Sharing the kinetic energy among the terms of the potential 4 ln r + r^(3/2)

In the continuum in three dimensions, H = −∇² + V(r) (ħ = 1, mass ½), with V(r) = 4 ln r + r^(3/2). Bound the lowest level E for ℓ = 0, ℓ = 2 and ℓ = 4 by splitting H into two one-term problems. Errors, in brackets, are relative to the kinetic energy.

Bounds are rounded outwards (lower ones down, upper ones up), and the scaled levels ε are rounded down. Errors come from the printed numbers.

Give each term a share x of T = −∇². The lowest level of a sum is at least the sum of the lowest levels, which by scaling are 4[ε − ½ ln(4/x)] for 4 ln r and x^(3/7) ε for r^(3/2). Each ε is the level for coefficients of unit size. It depends on λ, where the centrifugal term is (λ² − ¼)/r². Validated node counts bound ε from below. The best shares make ⟨T⟩ equal in the pieces' own ground states. Next, λ²/r² can have its own shares y, so that a piece's kinetic part is proportional to x(−d²/dr² − 1/(4r²)) + yλ²/r², and its own λ is λ√(y/x). The best y make the pieces agree on ⟨1/r²⟩ too. Moments are uncertified, as is a piece's slack, which is its energy in the true state minus its lowest level. Errors are measured from the middle of the true level's interval.

For ℓ = 0, λ = 0.5, and the true level has 2.34303 < E < 2.34304, ⟨T⟩ ≈ 2.64 and ⟨1/r²⟩ ≈ 4.12. With ε = 1.04433 and 2.70809, equal shares give 0.018 + 2.012, or E ≥ 2.03 (12%), and ⟨T⟩ ≈ 4.00 and 1.72. Shares 0.761 and 0.239 give 0.8585 + 1.4664, or E ≥ 2.324 (0.72%), with ⟨T⟩ ≈ 2.63 and 2.63, and ⟨1/r²⟩ ≈ 4.27 and 3.63. With both kinds of share:
term | x | y | own λ | ε | level | ⟨1/r²⟩ | share of slack
4 ln r | 0.72 | 0.816 | 0.53229 | 1.07025 | 0.8514 | 4.14 | 31%
r^(3/2) | 0.28 | 0.184 | 0.40532 | 2.55551 | 1.4810 | 4.13 | 69%
This sums to E ≥ 2.332 (0.42%), so y removes 42% of the error. The radial function exp(−½(r/b)²) has ⟨H⟩ ≈ 1.5/b² + 0.0729799 + 4 ln b + 1.27846b^(3/2). At b = 0.755 that is 2.6315 − 1.0512 + 0.8387, so E ≤ 2.419 (2.9%). The radial function exp(−½(r/b)^1.5) has ⟨H⟩ ≈ 0.846324/b² + 1.12742 + 4 ln b + 2b^(3/2). At b = 0.566 that is 2.64182 − 1.14922 + 0.85164, so E ≤ 2.3443 (0.048%).

For ℓ = 2, λ = 2.5, and the true level has 8.154716 < E < 8.154717, ⟨T⟩ ≈ 3.77 and ⟨1/r²⟩ ≈ 0.454. With ε = 2.0133 and 5.70515, equal shares give 3.8943 + 4.2389, or E ≥ 8.133 (0.58%), and ⟨T⟩ ≈ 4.00 and 3.63. Shares 0.531 and 0.469 give 4.0146 + 4.1242, or E ≥ 8.138 (0.44%), with ⟨T⟩ ≈ 3.77 and 3.77, and ⟨1/r²⟩ ≈ 0.468 and 0.438. With both kinds of share:
term | x | y | own λ | ε | level | ⟨1/r²⟩
4 ln r | 0.43 | 0.564 | 2.8632 | 2.12031 | 4.02071 | 0.454
r^(3/2) | 0.57 | 0.436 | 2.1865 | 5.25655 | 4.13120 | 0.454
This sums to E ≥ 8.1519 (0.075%), so y removes 83% of the error. The radial function r² exp(−½(r/b)^1.6) has ⟨H⟩ ≈ 1.895824/b² + 3.393223 + 4 ln b + 3.963753b^(3/2). At b = 0.709 that is 3.771426 + 2.017624 + 2.366333, so E ≤ 8.15539 (0.018%).

For ℓ = 4, λ = 4.5, and the true level has 12.18574069 < E < 12.18574070, ⟨T⟩ ≈ 4.89 and ⟨1/r²⟩ ≈ 0.203. With ε = 2.49711 and 8.45069, equal shares give 5.8296 + 6.2788, or E ≥ 12.108 (1.6%), and ⟨T⟩ ≈ 4.00 and 5.38. Shares 0.409 and 0.591 give 5.4278 + 6.7453, or E ≥ 12.173 (0.26%), with ⟨T⟩ ≈ 4.89 and 4.89, and ⟨1/r²⟩ ≈ 0.208 and 0.200. With both kinds of share:
term | x | y | own λ | ε | level | ⟨1/r²⟩
4 ln r | 0.3 | 0.429 | 5.3812 | 2.65332 | 5.43275 | 0.203
r^(3/2) | 0.7 | 0.571 | 4.0643 | 7.86693 | 6.75179 | 0.203
This sums to E ≥ 12.1845 (0.025%), so y removes 90% of the error. The radial function r⁴ exp(−½(r/b)^1.7) has ⟨H⟩ ≈ 3.3256811/b² + 4.20707915 + 4 ln b + 5.1537673b^(3/2). At b = 0.824 that is 4.89808344 + 3.43274015 + 3.85492225, so E ≤ 12.1857459 (0.00011%).